Ising model on the honeycomb lattice, with J₁, J₂, J₅ and J₆

The infinite honeycomb lattice consists of the integer points (x, y) with x − y not divisible by 3, with metric R² = x² + xy + y². Each site has a spin σ = ±1, and H = Σ J σᵢσⱼ, counting each pair once, with couplings labelled by symmetry class.

class | R² | example | pairs per site
1 | 1 | (1,0) to (0,1) | 3/2
2 | 3 | (2,0) to (0,1) | 3
5 | 9 | (−2,0) to (1,0) | 3
6 | 12 | (−2,0) to (0,2) | 3

Bound the ground-state energy per site, E₀, for (J₁, J₂, J₅, J₆) = (3, −1, 1, 1), (6, −3, −3, 5), (3, 1, 1, 1), (10, 5, −1, 3), (5, 3, −1, 1), (−3, 2, −1, 1), (−12, 5, −1, 2) and (−3, 2, 1, 1).

With spatial averages C = ⟨σᵢσⱼ⟩, the energy per site is E = (3/2)J₁C₁ + 3J₂C₂ + 3J₅C₅ + 3J₆C₆. An inequality that holds in every state of a small cluster can be averaged over all the cluster's symmetry images. That makes it a linear constraint on these moments in any configuration, periodic or not. Below, a, b, c, … are the values on a cluster's sites, in order, and brackets give the classes of their pairs. Each step adds a constraint that the last optimum violates, and minimizes E again. The steps were picked from a wider search, with the final certificate known.

For (3, −1, 1, 1), E = (9/2)C₁ − 3C₂ + 3C₅ + 3C₆. Term by term, E ≥ −27/2 at the moments (C₁, C₂, C₅, C₆) = (−1, 1, −1, −1).
On the triangle a (−1,0), b (2,0), c (0,1) [ac, bc in class 2; ab in 5], ⟨(a+b−c)²⟩ = 3 − 4C₂ + 2C₅ ≥ 1, as the sum is odd, so L₁ = 1 − 2C₂ + C₅ ≥ 0. It was −2 at the last optimum; now linear programming gives E ≥ −21/2 at (−1, 0, −1, −1).
On the triangle a (1,0), b (2,0), c (0,1) [ab, ac in 1; bc in 2], (a+b+c)² ≥ 1 gives L₂ = 1 + 2C₁ + C₂ ≥ 0. It was −1; now E ≥ −33/4 at (−1/2, 0, −1, −1).
On (2,−2), (−2,0), (0,2) [all pairs in class 6], (a+b+c)² ≥ 1 gives L₃ = 1 + 3C₆ ≥ 0. It was −2; now E ≥ −25/4 at (−1/2, 0, −1, −1/3).
On (0,1), (3,1), (0,4) [all pairs in class 5], (a+b+c)² ≥ 1 gives L₄ = 1 + 3C₅ ≥ 0. It was −2; now E ≥ −6 at (−2/3, 1/3, −1/3, −1/3).
The certificate is E + 6 = (21/8)L₁ + (9/4)L₂ + L₃ + (1/8)L₄, in which no term is negative. From above, a search of periodic cells suggests σ = −1 only where x − y ≡ 1, 4, 8, 11 mod 12 (8-site cell). Per cell 10 of 12, 8 of 24, 16 of 24 and 16 of 24 pairs are antiparallel, which matches the optimum, so E₀ = −6.
Relative to the ordering energy (a uniformly random configuration’s energy minus this one’s), 6, the gap went 125%, 75%, 38%, 4.2%, 0, and dropping one constraint reopens it to 58% (L₁), 25% (L₂), 33% (L₃) or 4.2% (L₄). For general couplings the multipliers are (3J₁ − 12J₂)/8 on L₁, 3J₁/4 on L₂, J₆ on L₃ and (4J₂ + 8J₅ − J₁)/8 on L₄. Varying J₆ alone, the proof holds for J₆ ≥ 0.

For (6, −3, −3, 5), E = 9C₁ − 9C₂ − 9C₅ + 15C₆. With L₁ to L₄, E ≥ −32 at (−1, 1, 1, −1/3).
On (1,0), (4,0), (0,2) [ac in 2; ab in 5; bc in 6], (b+c−a)² ≥ 1 gives L₅ = 1 − C₂ − C₅ + C₆ ≥ 0. It was −4/3; now E ≥ −18 at (−7/9, 5/9, 1/9, −1/3).
On (0,−1), (1,0), (2,1) [ab, bc in 2; ac in 6], (a−b+c)² ≥ 1 gives L₆ = 1 − 2C₂ + C₆ ≥ 0. It was −4/9; now E ≥ −17 at (−2/3, 1/3, 1/3, −1/3).
On a (3,−2), b (−1,0), c (2,0), d (0,1), e (1,2) [ac, bd, cd, ce, de in 2; ad, bc in 5; ab, ae, be in 6], ⟨(a+b−c−d+e)²⟩ = 5 − 6C₂ − 4C₅ + 6C₆ ≥ 1, so L₇ = 2 − 3C₂ − 2C₅ + 3C₆ ≥ 0. It was −2/3; now E ≥ −14 at (−2/3, 1/3, 0, −1/3).
The certificate is E + 14 = (9/2)L₂ + (1/2)L₃ + (9/2)L₇. Take σ = −1 only where 7x − y ≡ 1, 2, 5, 7, 11, 16, 20, 22 mod 24 (16-site cell). Per cell 20 of 24, 16 of 48, 24 of 48 and 32 of 48 pairs are antiparallel, which matches the optimum, so E₀ = −14.
Relative to the ordering energy, 14, the gap went 129%, 29%, 21%, 0, and dropping one constraint reopens it to 43% (L₂), 7.1% (L₃) or 21% (L₇). For general couplings the multipliers are 3J₁/4 on L₂, (4J₂ + 6J₅ + 8J₆ − J₁)/8 on L₃, (3J₁ − 12J₂ + 18J₅)/8 on L₆ and −3J₅/2 on L₇. Varying J₅ alone, the proof holds for −3 ≤ J₅ ≤ 0. Above 0 the structure is beaten by σ = −1 only where x − y ≡ 1, 4, 8, 11 mod 12 (8-site cell), with moments (−2/3, 1/3, −1/3, −1/3).

For (3, 1, 1, 1), E = (9/2)C₁ + 3C₂ + 3C₅ + 3C₆. With L₁ to L₇, E ≥ −5 at (0, −1, −1/3, −1/3).
On (2,0), (0,1), (1,2) [all pairs in class 2], (a+b+c)² ≥ 1 gives L₈ = 1 + 3C₂ ≥ 0. It was −2; now E ≥ −9/2 at (−1/3, −1/3, −1/3, −1/3).
On a (0,−1), b (−2,0), c (1,0), d (−3,2), e (0,2) [ab, ac, bd, ce in 2; ad, ae, bc, de in 5; be, cd in 6], ⟨(a+b+c+d+e)²⟩ = 5 + 8C₂ + 8C₅ + 4C₆ ≥ 1, so L₉ = 1 + 2C₂ + 2C₅ + C₆ ≥ 0. It was −2/3; now E ≥ −17/4 at (−1/2, 0, −1/3, −1/3).
The certificate is E + 17/4 = (9/4)L₂ + (7/8)L₃ + (3/4)L₄ + (3/8)L₉. Take σ = −1 only where 4x − y ≡ 1, 2, 4, 8, 10, 11, 17, 19 mod 24 (16-site cell). Per cell 18 of 24, 24 of 48, 32 of 48 and 32 of 48 pairs are antiparallel, which matches the optimum, so E₀ = −17/4.
Relative to the ordering energy, 17/4, the gap went 18%, 5.9%, 0, and dropping one constraint reopens it to 53% (L₂), 21% (L₃), 12% (L₄) or 5.9% (L₉). The simpler choice of σ = −1 only at (0,−1), (2,0), (−1,1), (0,1), (1,2), (1,3), with periods (3,−3), (3,3) (12-site cell) has moments (−5/9, 1/9, −1/3, −1/3), so the certificate's nonzero term is L₉ = 2/9, and it lies (3/8)·(2/9) = 1/12 above the lower bound.

For (10, 5, −1, 3), E = 15C₁ + 15C₂ − 3C₅ + 9C₆. With L₁ to L₉, E ≥ −16 at (−1/3, −1/3, 1, −1/3).
On a (2,−2), b (1,−1), c (−2,0), d (1,0), e (0,1), f (0,2) [ab, bd, de, ef in 1; ad, be, df in 2; ae, bc, bf, ce in a further class 4, with R² = 7; cd in 5; ac, af, cf in 6], ⟨(a+b−c+2d+e+f)²⟩ = 9 + 12C₁ + 10C₂ − 4C₅ − 2C₆ ≥ 1, so L₁₀ = 4 + 6C₁ + 5C₂ − 2C₅ − C₆ ≥ 0. It was −4/3; now E ≥ −14 at (−1/3, −1/3, 1/3, −1/3).
The certificate is E + 14 = 3L₂ + (7/2)L₃ + (3/2)L₈ + (3/2)L₁₀. Take σ = −1 only where 4x − y ≡ 1, 2, 4, 11 mod 12 (8-site cell). Per cell 8 of 12, 16 of 24, 8 of 24 and 16 of 24 pairs are antiparallel, which matches the optimum, so E₀ = −14.
Relative to the ordering energy, 14, the gap went 14%, 0, and dropping one constraint reopens it to 4.8% (L₂), 30% (L₃), 7.1% (L₈) or 14% (L₁₀). As C₅ = 1/3 + (3/2)L₂ − (1/6)L₃ + (1/3)L₈ − (1/2)L₁₀, any configuration within ε of E₀ has 1/3 − (1/3)ε ≤ C₅ ≤ 1/3 + (1/2)ε.

For (5, 3, −1, 1), E = (15/2)C₁ + 9C₂ − 3C₅ + 3C₆. With L₁ to L₁₀, E ≥ −47/6 at (−1/9, −1/3, 1, −1/3).
The certificate is E + 47/6 = (17/12)L₃ + (11/12)L₈ + (5/4)L₁₀ + (1/2)(1 − C₅). Take σ = −1 only at (0,1), (0,2), (1,2), with periods (3,0), (0,3) (6-site √3×√3 cell). Per cell 5 of 9, 12 of 18, 0 of 18 and 12 of 18 pairs are antiparallel, which matches the optimum, so E₀ = −47/6.
Relative to the ordering energy, 47/6, dropping one constraint reopens the gap to 15% (L₃), 23% (L₈) or 21% (L₁₀). As C₁ = −1/9 + (1/18)L₃ − (5/18)L₈ + (1/6)L₁₀ − (1/3)(1 − C₅), any configuration within ε of E₀ has −1/9 − (2/3)ε ≤ C₁ ≤ −1/9 + (2/15)ε.

For (−3, 2, −1, 1), E = −(9/2)C₁ + 6C₂ − 3C₅ + 3C₆. With L₁ to L₁₀, E ≥ −21/2 at (1, −1/3, 1, −1/3).
On the sites of L₂, (b+c−a)² ≥ 1 gives L₁₁ = 1 − 2C₁ + C₂ ≥ 0. It was −4/3; now E ≥ −15/2 at (1/3, −1/3, 1, −1/3).
On the sites of L₁₀, ⟨(a−b−c+2d−e+f)²⟩ = 9 − 12C₁ + 10C₂ − 4C₅ − 2C₆ ≥ 1, so L₁₂ = 4 − 6C₁ + 5C₂ − 2C₅ − C₆ ≥ 0. It was −4/3; now E ≥ −13/2 at (1/9, −1/3, 1, −1/3).
The certificate is E + 13/2 = (5/4)L₃ + (3/4)L₈ + (3/4)L₁₂ + (3/2)(1 − C₅). Take σ = −1 only where x ≡ 0 mod 3 (6-site √3×√3 cell). Per cell 4 of 9, 12 of 18, 0 of 18 and 12 of 18 pairs are antiparallel, which matches the optimum, so E₀ = −13/2.
Relative to the ordering energy, 13/2, the gap went 62%, 15%, 0, and dropping one constraint reopens it to 7.7% (L₃), 4.6% (L₈) or 15% (L₁₂). For general couplings the multipliers are (12J₆ − J₁)/12 on L₃, (5J₁ + 12J₂)/12 on L₈, −J₁/4 on L₁₂ and (J₁ − 6J₅)/2 on (1 − C₅). Varying J₆ alone, the proof holds for J₆ ≥ −1/4.

For (−12, 5, −1, 2), E = −18C₁ + 15C₂ − 3C₅ + 6C₆. With L₁ to L₁₂, E ≥ −14 at (1/3, −1/3, 1/3, −1/3).
The certificate is E + 14 = (5/2)L₃ + L₈ + (9/2)L₁₁ + (3/2)L₁₂. Take σ = −1 only where y ≡ 0, 1 mod 4 (8-site cell). Per cell 4 of 12, 16 of 24, 8 of 24 and 16 of 24 pairs are antiparallel, which matches the optimum, so E₀ = −14.
Relative to the ordering energy, 14, dropping one constraint reopens the gap to 20% (L₃), 3.6% (L₈), 14% (L₁₁) or 14% (L₁₂). The simpler choice of σ = −1 only where x ≡ 0 mod 3 (6-site √3×√3 cell) has moments (1/9, −1/3, 1, −1/3), so the certificate's nonzero term is L₁₁ = 4/9, and it lies (9/2)·(4/9) = 2 above the lower bound.

For (−3, 2, 1, 1), E = −(9/2)C₁ + 6C₂ + 3C₅ + 3C₆. With L₁ to L₁₂, E ≥ −9/2 at (1/3, −1/3, 0, −1/3).
On the sites of L₇, ⟨(a+b+c+d+e)²⟩ = 5 + 10C₂ + 4C₅ + 6C₆ ≥ 1, so L₁₃ = 2 + 5C₂ + 2C₅ + 3C₆ ≥ 0. It was −2/3; now E ≥ −13/3 at (4/9, −1/9, −2/9, −1/3).
On the centred hexagon a (2,−2), b (0,−1), c (3,−1), d (1,0), e (−1,1), f (2,1), g (0,2) [ab, ac, ad, bd, be, cd, cf, de, df, dg, eg, fg in 2; ae, af, bc, bg, cg, ef in 5; ag, bf, ce in 6], ⟨(a+b+c+d+e+f+g)²⟩ = 7 + 24C₂ + 12C₅ + 6C₆ ≥ 1, so L₁₄ = 1 + 4C₂ + 2C₅ + C₆ ≥ 0. It was −2/9; now E ≥ −17/4 at (1/2, 0, −1/3, −1/3).
The certificate is E + 17/4 = (11/16)L₃ + (3/8)L₄ + (9/4)L₁₁ + (15/16)L₁₄. Take σ = −1 only where 4x − y ≡ 1, 2, 5, 7, 10, 11, 16, 20 mod 24 (16-site cell). Per cell 6 of 24, 24 of 48, 32 of 48 and 32 of 48 pairs are antiparallel, which matches the optimum, so E₀ = −17/4.
Relative to the ordering energy, 17/4, the gap went 5.9%, 2.0%, 0, and dropping one constraint reopens it to 11% (L₃), 35% (L₁₁) or 2.0% (L₁₄). Dropping just L₄ costs nothing. The simpler choice of σ = −1 only where x + y ≡ 0, 1, 2 mod 6 (12-site cell) has moments (5/9, 1/9, −1/3, −1/3), so the certificate's nonzero term is L₁₄ = 4/9, and it lies (15/16)·(4/9) = 5/12 above the lower bound.

The searches whose results were kept took 0.4 s.